Is there a gap in a four-state chain with the moves 03 ↔ 31 and 20 ↔ 30?

Each site of an infinite chain has the states |0⟩, |1⟩, |2⟩, |3⟩, and H = Σhᵢ, where hᵢ acts on 2 consecutive sites as P₁ + P₂ + P₃, with orthogonal projectors on
P₁: |03⟩ − 3|31⟩
P₂: |20⟩ − 2|30⟩
P₃: the span of |10⟩, |11⟩
Bound Δ, the infimum of the positive spectrum over all finite defects and domain walls between zero-energy states.

All bounds are rounded outwards (lower ones down, upper ones up). The percentage width comes from the printed bounds.

The moves conserve the count N(2) + N(3). Up to period 3, the repeating patterns on which no term acts are 0, 2, 3, 12, 23, 122, 132, 223 and 233.

Upper bounds. H maps a finite defect in such patterns only to other shapes and positions of it, and any positive level among these is at least Δ. A search of hundreds of defects for low levels gave these examples:
- …222 000… and …222 3 000… form a closed class, which stays in place. On it 5H = [[1,−2], [−2,4]]. Here there is 1 zero mode, and the next level is 1.
- …000 10 333… and …000 131 333… form a closed class, which stays in place. On it 10H = [[11,−3], [−3,9]]. Here the lowest level is (10 − √10)/10 ≤ 0.6838.
- …222 00 333…, …222 300 333…, …222 031 333…, …222 311 333…, …222 3031 333… and …222 3311 333… form a closed class, which stays in place. On it 10H = [[3,−4,−3,0,0,0], [−4,9,0,0,−3,0], [−3,0,12,−3,−4,0], [0,0,−3,19,0,0], [0,−3,−4,0,18,−3], [0,0,0,0,−3,19]]. Here the lowest level is (10 − 3√11)/10 ≤ 0.00501257.

On 3 sites, h₁+h₂ splits the strings on which it acts into connected classes:
003 031 311: [[1,−3,0], [−3,10,−3], [0,−3,19]]/10, characteristic polynomial (x − 1)(100x² − 200x + 1), eigenvalues (10 − 3√11)/10, 1, (10 + 3√11)/10
010 (and 8 more with this spectrum): 1
020 030 310: [[2,−4,0], [−4,9,−3], [0,−3,19]]/10, characteristic polynomial (x − 1)(50x² − 100x + 1), eigenvalues (10 − 7√2)/10, 1, (10 + 7√2)/10
032 312 (and 7 more with this spectrum): [[1,−3], [−3,9]]/10, eigenvalues 0, 1
103 131: [[11,−3], [−3,9]]/10, characteristic polynomial 10x² − 20x + 9, eigenvalues (10 − √10)/10, (10 + √10)/10
110 (and 1 more with this spectrum): 2
203 231 303 331: [[3,−3,−4,0], [−3,9,0,0], [−4,0,9,−3], [0,0,−3,9]]/10, characteristic polynomial x(x − 1)(10x² − 20x + 9), eigenvalues 0, (10 − √10)/10, 1, (10 + √10)/10

Lower bounds. Let εₘ be the least nonzero level of m consecutive terms with open ends. Terms more than 1 apart commute, so their products are ≥ 0, and ‖h‖ ≤ 1. Squaring the block and adding its translates, as Knabe did, then gives Δ ≥ (mεₘ − 1)/(m − 1), which no length below makes positive. More flexibly, a semidefinite program makes Σᵢⱼhᵢhⱼ/(m − |i − j|) − γΣhᵢ/m + Y⊗1 − 1⊗Y ≥ 0 on the block, where Y acts on the excited states of m − 1 terms, within each class of strings that they connect. Over all translates Y cancels and only distant products are missing, so H² ≥ γH and Δ ≥ γ.
m | largest matrix | εₘ ≥ | in the class of | unknowns in Y | γ | seconds
2 | 4 | 0.00501 | 003 | 4 | fails (≈ −0.31) | 0.03
3 | 6 | 0.00501 | 0032 | 40 | fails (≈ −0.014) | 0.09
4 | 12 | 0.00501 | 00320 | 262 | 0.00501254 | 2
5 | 18 | 0.00501 | 003200 | – | not run | 0.3

What mattered at m = 4. Each version of that inequality is limited by a worst block state (uncertified), whose products at distance 0, 1, … add up to about the best γ, in units of its energy. With Y = 0 it has 27, 36, 23, 14% of its energy on successive terms (averaged over degenerate states), whereas Y forces equal shares.
version | % of its energy in the leading parts of h | products by distance | γ
Y = 0 | P₁: 55, P₃: 45 | 1.000, −1.327, ≈0, ≈0 | none
no products beyond distance 1 | P₁: 53, P₃: 43, P₂: 4 | 1.000, −1.084 | none
full | P₁: 55, P₃: 45 | 1.0000, −0.9950, ≈0, ≈0 | 0.00501254

So 0.00501254 ≤ Δ ≤ 0.00501257, a width of under 0.001% of the upper bound.